Two-electron density-matrix bounds for ClNF⁺, (8e, 7o)

The model geometry is Cs, with these bond lengths in Å: N–F 1.26; N–Cl 1.60. Angle: Cl–N–F 112°. H is the Coulomb Hamiltonian of 8 electrons in the 7 natural orbitals of a ¹A′ CASSCF/cc-pVTZ solution, with 12 inner orbitals (11 a′, 1 a″) kept full. This finite model is defined by its integrals in double precision, and its lower bounds say nothing about the continuum.

Orbitals (Cs labels; main atomic weights):
1 (a″): π(N–F); F 2p 83%, N 2p 16%
2 (a′): σ(N–F); F 2p 54%, N 2p 40%
3 (a′): σ(N–Cl); N 2p 45%, Cl 3p 42%
4 (a″): π(N–Cl); Cl 3p 76%, N 2p 20%
5 (a″): π*(N–F, N–Cl); N 2p 61%, Cl 3p 22%
6 (a′): σ*(N–F, N–Cl); Cl 3p 30%, N 2p 28%, N 2s 18%
7 (a′): σ*(N–F, N–Cl); N 2p 51%, F 2p 17%

The determinant Φ with occupations |2222000⟩ lies at −612.9112 hartree. E is H's lowest singlet eigenvalue, in millihartree (mEh) from there, and −E will be called the correlation energy. How closely does each positivity condition bound E, and what does it forbid?

Energy bounds are rounded outwards (lower ones down, upper ones up). The gaps and percentages that follow come from the printed numbers, and are rounded down where marked ≥.

⟨H⟩ is linear in the one- and two-electron density matrices (the moments), so its minimum under conditions that every state obeys is a lower bound, here certified in interval arithmetic. The minimizing moments are called the optimum. With annihilators a, occupations n = a†a and their total N, ⟨B†B⟩ ≥ 0 for any linear combination B of monomials aa (D), a†a† (Q) or a†a (G). For aaa (T1) or a†aa (T2), the three-electron terms cancel in ⟨B†B + BB†⟩ ≥ 0. The moments are spin-invariant, and obey the sum rules ⟨X(N − 8)⟩ = ⟨XS_z⟩ = 0 for X = 1 or a†a. So the 8 electrons form 10 singlet and 18 triplet pairs, and the 6 holes 6 and 9. The 353 distinct moments fill blocks of these sizes.
operators | A′ | A″
D, Q, spin 0 | 16 | 12
D, Q, spin 1 | 9 | 12
G, spin 0 | 25 | 24
G, spin 1 | 25 | 24
T1, spin 1/2 | 56 | 56
T1, spin 3/2 | 16 | 19
T2, spin 1/2 | 172 | 171
T2, spin 3/2 | 72 | 75

H couples Φ by V = 116 mEh to a function with occupations |2220200⟩ that lies Δ = 768 above it, so those two alone reach about Δ/2 − √(V² + Δ²/4) = −17. Full CI (254 ¹A′ functions) gives a state Ψ with the leading weights |2222000⟩ 0.921, |2220200⟩ 0.014, |2211110⟩ 0.011, |1122110⟩ 0.0064, |1122101⟩ 0.0062, |0222200⟩ 0.0059 and occupations 1.969, 1.960, 1.957, 1.949, 0.081, 0.048, 0.036. Ψ proves E ≤ −136.582 and is numerically exact, so a lower bound's gap to that is its own slack. Among cheaper upper bounds, CISD (49 functions) gives −125.5, CISDT (131 functions) gives −131.1 and CISDTQ (218 functions) gives −136.392.

In the ladder, Pauli caps each spin orbital at one electron. An eigenvalue is the least value of a condition's mean square over B with coefficients of norm 1, and the last column has those below −10⁻⁵ of the next two conditions, at each optimum.
conditions | E ≥ | gap | gap over −E | seconds | eigenvalues
D | −4981 | 4844.418 | 3547% | 0.1 | Q −3.0, G −12
D+Pauli | −4467 | 4330.418 | 3171% | 0.1 | Q −1.0, G −6.0
DQ | −599 | 462.418 | 339% | 0.1 | G −0.95, T1 −0.22
DG | −158.7 | 22.118 | 16% | 0.2 | Q −0.062, T1 −0.048
DQG | −146.17 | 9.588 | 7.0% | 0.3 | T1 −0.0092, T2 −0.012
DQG+T1 | −140.87 | 4.288 | 3.1% | 0.6 | T2 −0.0016
DQG+T2 | −137.693 | 1.111 | 0.81% | 2.9 | T1 −0.00001
DQG+T1+T2 | −137.693 | 1.111 | 0.81% | 3.5 | –

D alone lets orbital 3 [σ(N–Cl)] hold 3.73 electrons, and Pauli closes 11% of the D gap.

The D+Pauli optimum violates Q, for example on orbital 3 [σ(N–Cl)]. For B = a†₃↑a†₃↓, B†B = (1−n₃↑)(1−n₃↓) = 1 − n₃↑ − n₃↓ + n₃↑n₃↓ has the mean 0.009 in Ψ, but −0.975 in that optimum. In all, Q closes 89% of the D+Pauli gap. Imposing this inequality alone gives E ≥ −4369, or 2.5% of the gain from Q.

The DQ optimum violates G, for example on orbitals 2 [σ(N–F)], 3 [σ(N–Cl)] and 6, 7 [σ*(N–F, N–Cl)]. Take B₁ = a†₆↓a₂↓, B₂ = a†₇↑a₃↑, B₃ = a†₃↓a₇↓ and B₄ = a†₂↑a₆↑.
rounded mean of | Ψ | DQ
B₁†B₁ = n₂↓(1−n₆↓) = n₂↓ − n₂↓n₆↓ | 0.968 | 0.896
B₂†B₂ = n₃↑(1−n₇↑) = n₃↑ − n₃↑n₇↑ | 0.970 | 0.896
B₃†B₃ = (1−n₃↓)n₇↓ = n₇↓ − n₃↓n₇↓ | 0.010 | 0.101
B₄†B₄ = (1−n₂↑)n₆↑ = n₆↑ − n₂↑n₆↑ | 0.011 | 0.099
B₁†B₂ = a†₂↓a₆↓a†₇↑a₃↑ = −a†₂↓a†₇↑a₆↓a₃↑ | 0.004 | 0.001
B₁†B₃ = a†₂↓a₆↓a†₃↓a₇↓ = a†₂↓a†₃↓a₇↓a₆↓ | −0.014 | −0.294
B₁†B₄ = a†₂↓a₆↓a†₂↑a₆↑ = a†₂↑a†₂↓a₆↓a₆↑ | −0.060 | −0.222
B₂†B₃ = a†₃↑a₇↑a†₃↓a₇↓ = a†₃↑a†₃↓a₇↓a₇↑ | −0.049 | −0.212
B₂†B₄ = a†₃↑a₇↑a†₂↑a₆↑ = a†₂↑a†₃↑a₇↑a₆↑ | −0.014 | −0.294
B₃†B₄ = a†₇↓a₃↓a†₂↑a₆↑ = −a†₂↑a†₇↓a₆↑a₃↓ | 0.004 | 0.001
For B = B₁ + B₂ + 2B₃ + 2B₄, the last column gives ⟨B†B⟩ = 0.896 + 0.896 + 4×0.101 + 4×0.099 + 2×0.001 − 4×0.294 − 4×0.222 − 4×0.212 − 4×0.294 + 8×0.001 = −1.486, against 1.514 in Ψ. In all, G closes 98% of the DQ gap. Imposing this 4×4 block alone gives E ≥ −580, or 4.2% of the gain from G. All of G on these 4 orbitals gives E ≥ −523, or 17% of that gain.

The DG optimum violates Q, for example on orbitals 1 [π(N–F)] and 5 [π*(N–F, N–Cl)]. Take B₁ = a†₅↑a†₅↓ and B₂ = a†₁↑a†₁↓.
rounded mean of | Ψ | DG
B₁†B₁ = (1−n₅↑)(1−n₅↓) = 1 − n₅↑ − n₅↓ + n₅↑n₅↓ | 0.943 | 0.926
B₂†B₂ = (1−n₁↑)(1−n₁↓) = 1 − n₁↑ − n₁↓ + n₁↑n₁↓ | 0.007 | 0.000
B₁†B₂ = a₅↓a₅↑a†₁↑a†₁↓ = a†₁↑a†₁↓a₅↓a₅↑ | −0.076 | −0.125
In the last column B₂ has a mean square of about zero, which by Cauchy–Schwarz leaves no room for such a cross term. For B = B₁ + 5B₂, ⟨B†B⟩ = 0.926 + 25×0.000 − 10×0.125 = −0.324, against 0.358 in Ψ. In all, Q closes 57% of the DG gap. Imposing this 2×2 block alone gives E ≥ −157.2, or 12% of the gain from Q. All of Q on these 2 orbitals gives E ≥ −155.80, or 23% of that gain.

The DQG optimum violates T1, for example on orbitals 3 [σ(N–Cl)] and 6, 7 [σ*(N–F, N–Cl)]. Take B₁ = a₇↓a₇↑a₃↑ and B₂ = a₇↓a₆↑a₃↑ (braces are anticommutators).
rounded mean of | Ψ | DQG
{B₁†, B₁} = n₃↑n₇↑n₇↓ + (1−n₃↑)(1−n₇↑)(1−n₇↓) = 1 − n₃↑ − n₇↑ − n₇↓ + n₃↑n₇↑ + n₃↑n₇↓ + n₇↑n₇↓ | 0.0129 | 0.0076
{B₂†, B₂} = n₃↑n₆↑n₇↓ + (1−n₃↑)(1−n₆↑)(1−n₇↓) | 0.0095 | 0.0040
{B₁†, B₂} = [n₃↑n₇↓ − (1−n₃↑)(1−n₇↓)]a†₇↑a₆↑ = −(1 − n₃↑ − n₇↓)a†₇↑a₆↑ | −0.0087 | −0.0076
In the last column the cross term's size exceeds the Cauchy–Schwarz limit √(0.0076×0.0040) = 0.0055. For B = B₁ + B₂, ⟨B†B + BB†⟩ = 0.0076 + 0.0040 − 2×0.0076 = −0.0036, against 0.0050 in Ψ. In all, T1 closes 55% of the DQG gap. Imposing this 2×2 block alone gives E ≥ −146.02, or 2.8% of the gain from T1. All of T1 on these 3 orbitals gives E ≥ −145.99, or 3.4% of that gain.

The DQG optimum violates T2, for example on orbitals 2 [σ(N–F)], 3 [σ(N–Cl)] and 6, 7 [σ*(N–F, N–Cl)]. Take B₁ = a†₆↓a₇↑a₂↑, B₂ = a†₇↓a₆↑a₃↑ and B₃ = a†₆↓a₇↑a₃↑, with {B₁†, B₂} = 0.
rounded mean of | Ψ | DQG
{B₁†, B₁} = n₂↑(1−n₆↓)n₇↑ + (1−n₂↑)n₆↓(1−n₇↑) = n₆↓ − n₂↑n₆↓ + n₂↑n₇↑ − n₆↓n₇↑ | 0.0113 | 0.0158
{B₂†, B₂} = n₃↑n₆↑(1−n₇↓) + (1−n₃↑)(1−n₆↑)n₇↓ | 0.0115 | 0.0132
{B₃†, B₃} = n₃↑(1−n₆↓)n₇↑ + (1−n₃↑)n₆↓(1−n₇↑) | 0.0102 | 0.0057
{B₁†, B₃} = [(1−n₆↓)n₇↑ − n₆↓(1−n₇↑)]a†₂↑a₃↑ = −(n₆↓ − n₇↑)a†₂↑a₃↑ | 0.0054 | 0.0102
{B₂†, B₃} = −[n₃↑ + (1−n₃↑)]a†₆↑a†₆↓a₇↓a₇↑ = −a†₆↑a†₆↓a₇↓a₇↑ | −0.0049 | −0.0071
For B = B₁ − B₂ − 2B₃, the last column gives ⟨B†B + BB†⟩ = 0.0158 + 0.0132 + 4×0.0057 − 4×0.0102 − 4×0.0071 = −0.0174, against 0.0224 in Ψ. In all, T2 closes 88% of the DQG gap. Imposing this 3×3 block alone gives E ≥ −146.04, or 1.5% of the gain from T2. All of T2 on these 4 orbitals gives E ≥ −144.43, or 21% of that gain.

The DQG+T1 optimum violates T2, for example on orbitals 1 [π(N–F)], 4 [π(N–Cl)], 5 [π*(N–F, N–Cl)] and 6, 7 [σ*(N–F, N–Cl)]. Take B₁ = a†₆↓a₆↑a₅↑, B₂ = a†₇↓a₇↑a₅↑, B₃ = a†₄↓a₅↑a₄↑ and B₄ = a†₁↓a₅↑a₁↑.
rounded mean of | Ψ | DQG+T1
{B₁†, B₁} = n₅↑n₆↑(1−n₆↓) + (1−n₅↑)(1−n₆↑)n₆↓ = n₆↓ + n₅↑n₆↑ − n₅↑n₆↓ − n₆↑n₆↓ | 0.01266 | 0.01315
{B₂†, B₂} = n₅↑n₇↑(1−n₇↓) + (1−n₅↑)(1−n₇↑)n₇↓ | 0.01071 | 0.01089
{B₃†, B₃} = n₄↑(1−n₄↓)n₅↑ + (1−n₄↑)n₄↓(1−n₅↑) | 0.00085 | 0.00050
{B₄†, B₄} = n₁↑(1−n₁↓)n₅↑ + (1−n₁↑)n₁↓(1−n₅↑) | 0.00079 | 0.00044
{B₁†, B₂} = [n₅↑ + (1−n₅↑)]a†₆↑a†₇↓a₇↑a₆↓ = a†₆↑a†₇↓a₇↑a₆↓ | −0.00434 | −0.00448
{B₁†, B₃} = −[n₅↑ + (1−n₅↑)]a†₄↓a†₆↑a₆↓a₄↑ = −a†₄↓a†₆↑a₆↓a₄↑ | −0.00118 | −0.00151
{B₁†, B₄} = −[n₅↑ + (1−n₅↑)]a†₁↓a†₆↑a₆↓a₁↑ = −a†₁↓a†₆↑a₆↓a₁↑ | −0.00067 | −0.00100
{B₂†, B₃} = −[n₅↑ + (1−n₅↑)]a†₄↓a†₇↑a₇↓a₄↑ = −a†₄↓a†₇↑a₇↓a₄↑ | −0.00048 | −0.00056
{B₂†, B₄} = −[n₅↑ + (1−n₅↑)]a†₁↓a†₇↑a₇↓a₁↑ = −a†₁↓a†₇↑a₇↓a₁↑ | −0.00083 | −0.00095
{B₃†, B₄} = [n₅↑ + (1−n₅↑)]a†₁↓a†₄↑a₄↓a₁↑ = a†₁↓a†₄↑a₄↓a₁↑ | −0.00031 | −0.00004
For B = B₁ + B₂ + 3B₃ + 3B₄, the last column gives ⟨B†B + BB†⟩ = 0.01315 + 0.01089 + 9×0.00050 + 9×0.00044 − 2×0.00448 − 6×0.00151 − 6×0.00100 − 6×0.00056 − 6×0.00095 − 18×0.00004 = −0.00130, against 0.00491 in Ψ. In all, T2 closes 74% of the DQG+T1 gap. Imposing this 4×4 block alone gains next to nothing. All of T2 on these 5 orbitals gains next to nothing.

The optima's moments, here and above, are uncertified. In this selection, n with no arrow counts both spins, and S is an orbital's spin.
rounded mean of | Ψ | DQG+T1+T2 | DQG+T1 | DQG | DQ
n₁ | 1.969 | 1.968 | 1.966 | 1.963 | 1.797
n₂ | 1.960 | 1.959 | 1.957 | 1.954 | 1.800
n₃ | 1.957 | 1.955 | 1.952 | 1.952 | 1.793
n₄ | 1.949 | 1.948 | 1.945 | 1.943 | 1.829
n₅ | 0.081 | 0.083 | 0.087 | 0.091 | 0.371
n₆ | 0.048 | 0.049 | 0.053 | 0.054 | 0.207
n₇ | 0.036 | 0.037 | 0.039 | 0.043 | 0.203
a†₅↑a†₅↓a₄↓a₄↑ | −0.116 | −0.116 | −0.121 | −0.123 | −0.246
a†₅↑a†₅↓a₁↓a₁↑ | −0.076 | −0.076 | −0.082 | −0.087 | −0.241
a†₆↑a†₆↓a₂↓a₂↑ | −0.060 | −0.061 | −0.066 | −0.077 | −0.222
S₄·S₅ | −0.013 | −0.013 | −0.014 | −0.013 | −0.003
S₁·S₅ | −0.011 | −0.011 | −0.012 | −0.010 | −0.032

So −137.693 ≤ E ≤ −136.582. CISD provably holds at least 125.5/146.17 ≥ 85.8% of the correlation energy by DQG, and 125.5/137.693 ≥ 91.1% by DQG+T1+T2.